Temple's inequality by Wick ordering in three dimensions

(a) A particle in three dimensions has H = −∇² + V with V = 2x⁴ + y²z² + z⁴/10 + x² + xy/4 + 4y² (ħ²/2m = 1). E₀ is its lowest energy. Enclose E₀ from the mean and variance of H in a Gaussian.
(b) As in (a), with V = 2x⁴ + y²z² + z⁴/10 + x² + xy/4 + 4y² + z².
(c) As in (a), with V = 2x⁴ + y²z² + z⁴/10 + x² + xy/4 + 4y² + 4z².

Bounds are rounded outwards (lower ones down, upper ones up), and energy variances are rounded up. Gaps and percentages come from the rounded numbers as printed.

(a) The ground state is unchanged by every reversal of coordinates that keeps V; let E₁ be the next such level. With V₀ = 64x²/25 + 81y²/25 + 16z²/25,
  V − V₀ = 2(x² − 11/25)² + (1/10)(z² − 16/5)² + y²z² + (1/5)(x + 5y/8)² + 1091y²/1600 − 882/625
V₀'s first such excited state is the one that grows as z² times its Gaussian, at 8/5 + 9/5 + 4/5 + 8/5 + 8/5 = 37/5, so E₁ ≥ 37/5 − 882/625 > 59/10 = ρ. If E₁ ≥ ρ, then (H − E₀)(H − ρ) ≥ 0, so a state of mean energy η < ρ and variance σ² gives Temple's bounds η − σ²/(ρ − η) ≤ E₀ ≤ η.

If a Gaussian φ² gives x the variance α, the Wick powers :x²: = x² − α, :x³: = x³ − 3αx and :x⁴: = x⁴ − 6αx² + 3α² are orthogonal, with ⟨(:xⁿ:)²⟩ = n!αⁿ. Mixed powers are their products. In them, the constant term of Hφ/φ is η and the rest gives σ².

Take φ = e^(−x² − y² − z²/2), with variances (1/4, 1/4, 1/2). Then
  Hφ/φ = 2x⁴ + y²z² + z⁴/10 − 3x² + xy/4 − z² + 5
    = 2:x⁴: + :y²z²: + (1/10):z⁴: + (1/4):xy: + (1/2):y²: − (9/20):z²: + 173/40
  σ² = 2²(3/32) + (1/16) + (1/10)²(3/2) + (1/4)²(1/16) + (1/2)²(1/8) + (9/20)²(1/2) ≤ 0.589
with 64% of that from :x⁴:. So η = 173/40 and E₀ ≥ 173/40 − 0.589/(59/10 − 173/40) = 49783/12600 > 3.95.

So 3.95 ≤ E₀ ≤ 4.33, a gap of 8.9% of the zero-point energy. Numerically (uncertified) E₀ ≈ 4.264. On the same scale the lower bound misses it by 7.4%, and the upper by 1.5%.

(b) With V₀ = 9x²/4 + 49y²/16 + 25z²/16,
  V − V₀ = 2(x² − 7/16)² + (1/10)(z² − 45/16)² + y²z² + (1/2)(x + y/4)² + 29y²/32 − 601/512
V₀'s first such excited state is the one that grows as z² times its Gaussian, at 3/2 + 7/4 + 5/4 + 5/2 + 5/2 = 19/2, so E₁ ≥ 19/2 − 601/512 > 83/10 = ρ.

Take φ = e^(−x² − y² − z²/2), with variances (1/4, 1/4, 1/2). Then
  Hφ/φ = 2x⁴ + y²z² + z⁴/10 − 3x² + xy/4 + 5
    = 2:x⁴: + :y²z²: + (1/10):z⁴: + (1/4):xy: + (1/2):y²: + (11/20):z²: + 193/40
  σ² = 2²(3/32) + (1/16) + (1/10)²(3/2) + (1/4)²(1/16) + (1/2)²(1/8) + (11/20)²(1/2) ≤ 0.639
with 59% of that from :x⁴:. So η = 193/40 and E₀ ≥ 193/40 − 0.639/(83/10 − 193/40) > 4.641.

Take φ = e^(−x² − y² − 5z²/8), with variances (1/4, 1/4, 2/5). Then
  Hφ/φ = 2x⁴ + y²z² + z⁴/10 − 3x² + xy/4 − 9z²/16 + 21/4
    = 2:x⁴: + :y²z²: + (1/10):z⁴: + (1/4):xy: + (2/5):y²: − (29/400):z²: + 2399/500
  σ² = 2²(3/32) + (1/25) + (1/10)²(384/625) + (1/4)²(1/16) + (2/5)²(1/8) + (29/400)²(8/25) ≤ 0.447
with 84% of that from :x⁴:. So η = 2399/500 and E₀ ≥ 2399/500 − 0.447/(83/10 − 2399/500) > 4.670.

So 4.670 ≤ E₀ ≤ 4.798, a gap of 2.7% of the zero-point energy. Numerically (uncertified) E₀ ≈ 4.7741. On the same scale the lower bounds 4.641 and 4.670 miss it by 2.8% and 2.2%, and the upper bounds 4.825 and 4.798 by 1.1% and 0.50%.

(c) With V₀ = 49x²/16 + 49y²/16 + 4z²,
  V − V₀ = 2(x² − 41/64)² + z⁴/10 + y²z² + (1/2)(x + y/4)² + 29y²/32 − 1681/2048
V₀'s first such excited state is the one that grows as x² times its Gaussian, at 7/4 + 7/4 + 2 + 7/2 + 7/2 = 25/2, so E₁ ≥ 25/2 − 1681/2048 > 58/5 = ρ.

Take φ = e^(−x² − y² − z²), with variances (1/4, 1/4, 1/4). Then
  Hφ/φ = 2x⁴ + y²z² + z⁴/10 − 3x² + xy/4 + 6
    = 2:x⁴: + :y²z²: + (1/10):z⁴: + (1/4):xy: + (1/4):y²: + (2/5):z²: + 913/160
  σ² = 2²(3/32) + (1/64) + (1/10)²(3/32) + (1/4)²(1/16) + (1/4)²(1/8) + (2/5)²(1/8) ≤ 0.424
with 88% of that from :x⁴:. So η = 913/160 and E₀ ≥ 913/160 − 0.424/(58/5 − 913/160) > 5.634.

So 5.634 ≤ E₀ ≤ 5.707, a gap of 1.3% of the zero-point energy. Numerically (uncertified) E₀ ≈ 5.6843. On the same scale the lower bound misses it by 0.88%, and the upper by 0.40%.